He⁺ in a harmonic wire, odd in z: finding a lower bound with a short, complete proof

An electron moves at distance r from a charge 2 fixed at the origin, and at distance ρ from the z axis. A harmonic trap centred on the origin has frequency 0 along z and 0.25 across. E is the lowest level with angular momentum 0 about the z axis that is odd in z. In atomic units
  H = −∇²/2 + V, with V = ρ²/32 − 2/r.
A large variational calculation gives a computed E, which guides the searches but is not used in the proofs. The task is to prove a lower bound without a basis set, and to find an upper bound.

The configurations are 0 ≤ ρ ≤ r. The lowest state is unique and has no nodes beyond those that its symmetry forces, so it is χ times a function of r and ρ, where χ = z. As ∇²χ = 0, ∇²(χf) = χΔf, where Δf = ∇²f + 2∇χ·∇f/χ. Then
  |∇r|² = 1, |∇ρ|² = 1, ∇r·∇ρ = ρ/r, Δr = 4/r, Δρ = 1/ρ.

The local energy of φ = χ exp(−S) is
  W = Hφ/φ = V + ΔS/2 − |∇S|²/2.
For any state ψ of this form, integration by parts gives ⟨ψ|H − W|ψ⟩ = ∫|∇ψ − ψ∇φ/φ|²/2 ≥ 0, so E ≥ inf W (Barta's inequality). Here S must be finite inside the region. It may have cusps, but no kink across a surface, which would add a delta function to W. To be checked by hand, the proof must be short, so allow at most 25 terms in the numerator of W minus a constant, as one fraction in r and ρ. Limits are for ε → 0⁺. Proved bounds are rounded outwards, the window comes from the printed bounds, and its percentage is rounded up.

A beam search adds simple terms to S one at a time, within that limit, with constants sized from the variational calculation. At each step it keeps up to three forms of S, judged by their gap to the computed E and the length of the numerator, and in all it tries about 140. The steps below retrace the start of the winning form, and show in hindsight that all but the last fall short of the final bound. Each new term is compared with others that are picked afterwards, from those that do clearly worse, or from the best few of those that are too long for the search.

Start with S = αr, for which
  W = 2(α − 1)/r − α²/2 + ρ²/32.
A search over simple configurations finds a few that bound inf W from above.
  At r = ε, ρ = ε (at the origin, perpendicular to the axis), εW tends to C₁ = 2α − 2, which must not be negative.
  At r = 1/ε, ρ = 0 (far away, along the axis), W tends to W₁ = −α²/2.
So inf W ≤ W₁ + C₁/2 = −α²/2 + α − 1 = −1/2 − (α − 1)²/2. Whatever the coefficients, that is at most −0.5.

Some candidates for a term βf, with all the coefficients optimized (computed):
  f | terms in the numerator | best β | inf W
  ρ²/(3 + ρ) | 13 | 0.12 | −0.462
  r²/(3 + r²) | 15 | no gain (meaning under about 1% of what is left to gain)
  ρ² | 4 | 0.028 | −0.460
  ρ⁴/(5 + r²) | 27 | no gain
  ρ³/(5 + r)² | 30 | no gain
  ln(3 + ρ) | 9 | 0.15 | −0.478
Another candidate within the limit, rρ²/(2 + r), does better at this step. But the winning form has f = ρ², for which Δf = 4, so that S = αr + βρ².
The winning form has two more terms, rρ²/(5 + r) and ln(5 + r), which raise inf W to about −0.4296 (computed). But no short proof is found beyond this step, so stop here.
This step's optimum has α ≈ 1.02 and β ≈ 0.0284. To leave room to round the coefficients, aim for E ≥ −0.463.

Round the coefficients to fractions one at a time, optimizing the rest again. Repeat with larger denominators, and keep the shortest proof found. With S = 101r/100 + ρ²/40,
  ∂S/∂r = 101/100
  ∂S/∂ρ = ρ/20
  ΔS = 101/(25r) + 1/10
Multiply W + 0.463 by D = 20000r, which is positive, one part at a time:
  D(V + 0.463) = −40000 + 9260r + 625rρ²
  DΔS/2 = 40400 + 1000r
  D|∇S|²/2 = 10201r + 1010ρ² + 25rρ²
  N = D(W + 0.463) = 400 + 59r − 1010ρ² + 600rρ²
Put r = ρ + v, with ρ ≥ 0 and v ≥ 0. Then
  N = 400 + 59ρ + 59v − 1010ρ² + 600ρ³ + 600ρ²v = (4 − 3ρ)²(48 + 11ρ)/2 + 547ρ(1 − ρ)² + 16 + 59v + 7ρ³/2 + 600ρ²v
In the final forms, every term is a product of squares and of factors that are nonnegative in the allowed ranges, so W ≥ −0.463 everywhere, and E ≥ −0.463.

For an upper bound, try ψ = χP exp(−S), with S = αr and P a polynomial. With the parameters optimized (computed), a constant polynomial gives −0.4181.
For one more term in it, eight candidates are tried. The best, and a few of those that do clearly worse, would give:
  ρ⁴: −0.4214
  r⁴: −0.4199
  ρ²: −0.4252
  rρ²: −0.4236
Keep ρ².

Take S = 16r/15 and P = 31 − ρ². By the variational principle E ≤ ⟨WP² + |∇P|²/2⟩/⟨P²⟩, where ⟨X⟩ is the mean of X with weight |χ|² exp(−2S). Here
  W = V + ΔS/2 − |∇S|²/2 = 2/(15r) − 128/225 + ρ²/32
  P² = 961 − 62ρ² + ρ⁴
  |∇P|²/2 = 2ρ²
Averaged over directions with weight |χ|², ρ² → 2r²/5, ρ⁴ → 8r⁴/35 and ρ⁶ → 16r⁶/105. The radial integral has the weight r⁴, with r from 0 to ∞. Every integrand is then a polynomial times an exponential, and ∫rⁿ exp(−kr) = n!/kⁿ⁺¹. This gives ⟨1/r⟩ = 8/15, ⟨ρ²/r⟩ = 15/16, ⟨ρ²⟩ = 675/256, ⟨ρ⁴/r⟩ ≈ 4.944, ⟨ρ⁴⟩ ≈ 18.54 and ⟨ρ⁶⟩ ≈ 244.4.
With the exact means, ⟨P²⟩ ≈ 816.06 and ⟨WP² + |∇P|²/2⟩ ≈ −346.83, which proves E ≤ −0.4250.

Together, −0.463 ≤ E ≤ −0.4250, a window of 0.038. The continuum for this symmetry starts at 0.25, so the state is bound, and the window is at most 5.7% of its binding energy.